Bounds on the magnetization of the extended Hubbard model of polythiophene

An infinite chain of C4H2S units is modelled by one π orbital on each of the sites A, B, C, D (carbon); E (sulfur). Each cell's bonds, with the far end's cell offset in brackets, are of four types:
  α: A–B, C–D, with t = 2.6
  β: B–C, with t = 2.2
  γ: D–A(1), with t = 2.2
  δ: A–E, D–E, with t = 1.7
Coordination numbers are 3 for A and D, and 2 for B, C and E.

  H = Σ_bonds [−t T_ij + V q_i q_j] + Σ_sites (U/2) q_i²,

with T_ij = Σ_σ (c†_iσ c_jσ + h.c.) and q_i = n_i − Z_i. Here V = 2 and U = 6; Z = 1 on A, B, C and D; Z = 2 on E. Energies are in eV. There is n = 1 electron per site (the neutral chain has 6 per cell, so it is doped). Let m be twice the total Sᶻ per site, and e(m) the lowest energy per site at that m. How large can m be in a ground state, with and without a field term −b m?

Bounds are rounded outwards (lower ones down, upper ones up), and the lines' intercepts down; a tiny safety margin can shift even round values. Percentages come from the printed numbers, and the percentage of saturation is rounded up.

Lower bounds come from Anderson's argument. In a symmetry-averaged state equivalent terms have equal means, so one cell of H − μ Σ q_i − 2bSᶻ has the same mean as any cluster operator h with the same total coefficient for each type of term. That mean is at least the lowest level of h over all particle numbers, or the sum of these if several clusters share h. The equivalent sites are A ~ D and B ~ C. The coefficients are optimized on the sites C0 D0 E0 A1 (I) and A0 B0 C0 D0 (II), and then on A0 B0 C0 D0 E0 A1 B1, there with T_ij and S_i·S_j allowed on further pairs (S_i the spin at i), in 7 s a point. Sites are named by position, so B1 is site B of cell 1. Upper bounds are from matrix-product states of bond dimension up to 56. The gap between the two is given relative to the energy 2.310 that the lowest trial state gains over uncorrelated sites, filled at random so as to minimize just the on-site terms. These have energy 0.683.

At m = 1/5, with sites numbered from 1 as listed, the coefficients on four sites, at μ = −2.2 and b = 1.11, round to
  h on I = −3.07 T_12 − 2.2 T_24 − 3.4 T_23 + 5.09 q_2² + 0.42 q_4² + 1.01 q_1² + 3 q_3² + 2.1 q_1 q_2 + 2 q_2 q_4 + 4 q_2 q_3 + 3.76 q_2 + 0.31 q_4 + 0.69 q_1 + 2.2 q_3 − 2.99 Sᶻ_2 − 0.09 Sᶻ_4 − 0.02 Sᶻ_1 − 2.22 Sᶻ_3.
  h on II = −2.13(T_12 + T_34)/2 − 2.2 T_23 + 0.49(q_1² + q_4²)/2 + 4.99(q_2² + q_3²)/2 + 1.9(q_1 q_2 + q_3 q_4)/2 + 2 q_2 q_3 + 0.33(q_1 + q_4)/2 + 3.71(q_2 + q_3)/2 − 1.36(Sᶻ_1 + Sᶻ_4)/2 − 4.42(Sᶻ_2 + Sᶻ_3)/2.
With 0, 1, 2, … electrons the lowest levels are about 21.46, 3.65, −5.52, −8.406, −8.404, −8.402, −8.00, −1.11, 15.38 on I; 5.34, −1.75, −3.94, −4.983, −4.980, −4.69, −2.75, 2.69, 13.42 on II. The proved minima give e ≥ [−8.4061 − 4.9833 + 2.2 + 1.11]/5 ≥ −2.016. A separate certificate, not shown, has less rounded coefficients, and its own minima over all particle numbers give −2.015.

At m = 13/15, the coefficients on four sites, at μ = −1.32 and b = 4.25, round to
  h on I = −1.11 T_12 − 2.2 T_24 − 3.4 T_23 + 5 q_2² + 0.52 q_4² + 0.7 q_1² + 3 q_3² + 3.78 q_1 q_2 + 2 q_2 q_4 + 4 q_2 q_3 + 3.7 q_2 − 0.81 q_4 − 0.41 q_1 + 1.32 q_3 − 8.9 Sᶻ_2 − 3.16 Sᶻ_4 − 2.26 Sᶻ_1 − 8.5 Sᶻ_3.
  h on II = −4.09(T_12 + T_34)/2 − 2.2 T_23 + 0.48(q_1² + q_4²)/2 + 5.3(q_2² + q_3²)/2 + 0.22(q_1 q_2 + q_3 q_4)/2 + 2 q_2 q_3 − 0.25(q_1 + q_4)/2 + 3.05(q_2 + q_3)/2 − 4.94(Sᶻ_1 + Sᶻ_4)/2 − 14.74(Sᶻ_2 + Sᶻ_3)/2.
The levels are about 26.88, 5.03, −5.20, −7.96, −9.730, −9.725, −9.00, −5.67, 14.48 on I; 5.20, −4.45, −8.86, −9.841, −9.840, −9.31, −8.40, −1.75, 10.80 on II. The proved minima give e ≥ [−9.7301 − 9.8415 + 1.32 + 4.25 × 13/3]/5 ≥ 0.033.

The table's other lower bounds, including all those on 7 sites, come from separate certificates that are not shown. Unless stated otherwise, what follows uses the better lower bound in each row. Full polarization is m = 1. Each certificate holds at every m, as a line of slope b below e(m).
m | lower bound, 4 sites | lower bound, 7 sites | upper bound | gap | the better bound's line
0 | −2.124 | −1.801 | −1.627 | 7.5% | −1.801
1/5 | −2.015 | −1.704 | −1.560 | 6.2% | −1.903 + 0.994m
2/5 | −1.713 | −1.403 | −1.247 | 6.8% | −2.197 + 1.983m
3/5 | −1.099 | −0.871 | −0.787 | 3.6% | −2.714 + 3.071m
4/5 | −0.250 | −0.165 | −0.122 | 1.9% | −3.225 + 3.824m
13/15 | 0.033 | 0.090 | 0.116 | 1.1% | −3.225 + 3.824m
The fully polarized state is a single product state, with e(1) = 0.6 exactly.

Without a field, no line may lie above a trial energy at the ground state's m. Here the state with m = 0 reaches −1.627, so m ≤ (−1.627 + 1.903)/0.994 ≤ 0.28. That is 28% of saturation at most. By convexity and spin reversal e(0) is the minimum, so full polarization costs at least 0.600 + 1.627 = 2.227 and at most 0.600 + 1.801 = 2.401 eV per site. To beat the state with m = 13/15, saturation needs b ≥ (0.600 − 0.116)/(2/15) ≥ 3.630.

In a field, m minimizes e − bm. A line a + sm and a trial value Φ of e − bm then require a + (s − b)m ≤ Φ.
  At b = 0.8 the state with m = 1/5 reaches −1.720, so m ≤ (−1.720 + 2.197)/(1.983 − 0.8) ≤ 0.41.
  At b = 1.5 the state with m = 1/5 reaches −1.860, so m ≥ (−1.860 + 1.801)/(0 − 1.5) ≥ 0.03 and m ≤ (−1.860 + 2.714)/(3.071 − 1.5) ≤ 0.55.
  At b = 2.3 the state with m = 2/5 reaches −2.167, so m ≥ (−2.167 + 1.903)/(0.994 − 2.3) ≥ 0.20 and m ≤ (−2.167 + 3.225)/(3.824 − 2.3) ≤ 0.70.
  At b = 3.1 the state with m = 3/5 reaches −2.647, so m ≥ (−2.647 + 2.197)/(1.983 − 3.1) ≥ 0.40 and m ≤ (−2.647 + 3.225)/(3.824 − 3.1) ≤ 0.80.

Convexity also brackets the field that holds a given m between chords (lower limits under 0.01 are left out):
  m = 1/5: b ≤ (−1.247 + 1.704)/0.2 ≤ 2.29
  m = 2/5: b ≥ (−1.403 + 1.560)/0.2 ≥ 0.78 and b ≤ (−0.787 + 1.403)/0.2 ≤ 3.08
  m = 3/5: b ≥ (−0.871 + 1.247)/0.2 ≥ 1.88 and b ≤ (0.600 + 0.871)/0.4 ≤ 3.68
  m = 4/5: b ≥ (−0.165 + 0.787)/0.2 ≥ 3.11 and b ≤ (0.600 + 0.165)/0.2 ≤ 3.83
  m = 13/15: b ≥ (0.090 + 0.787)/(4/15) ≥ 3.28 and b ≤ (0.600 − 0.090)/(2/15) ≤ 3.83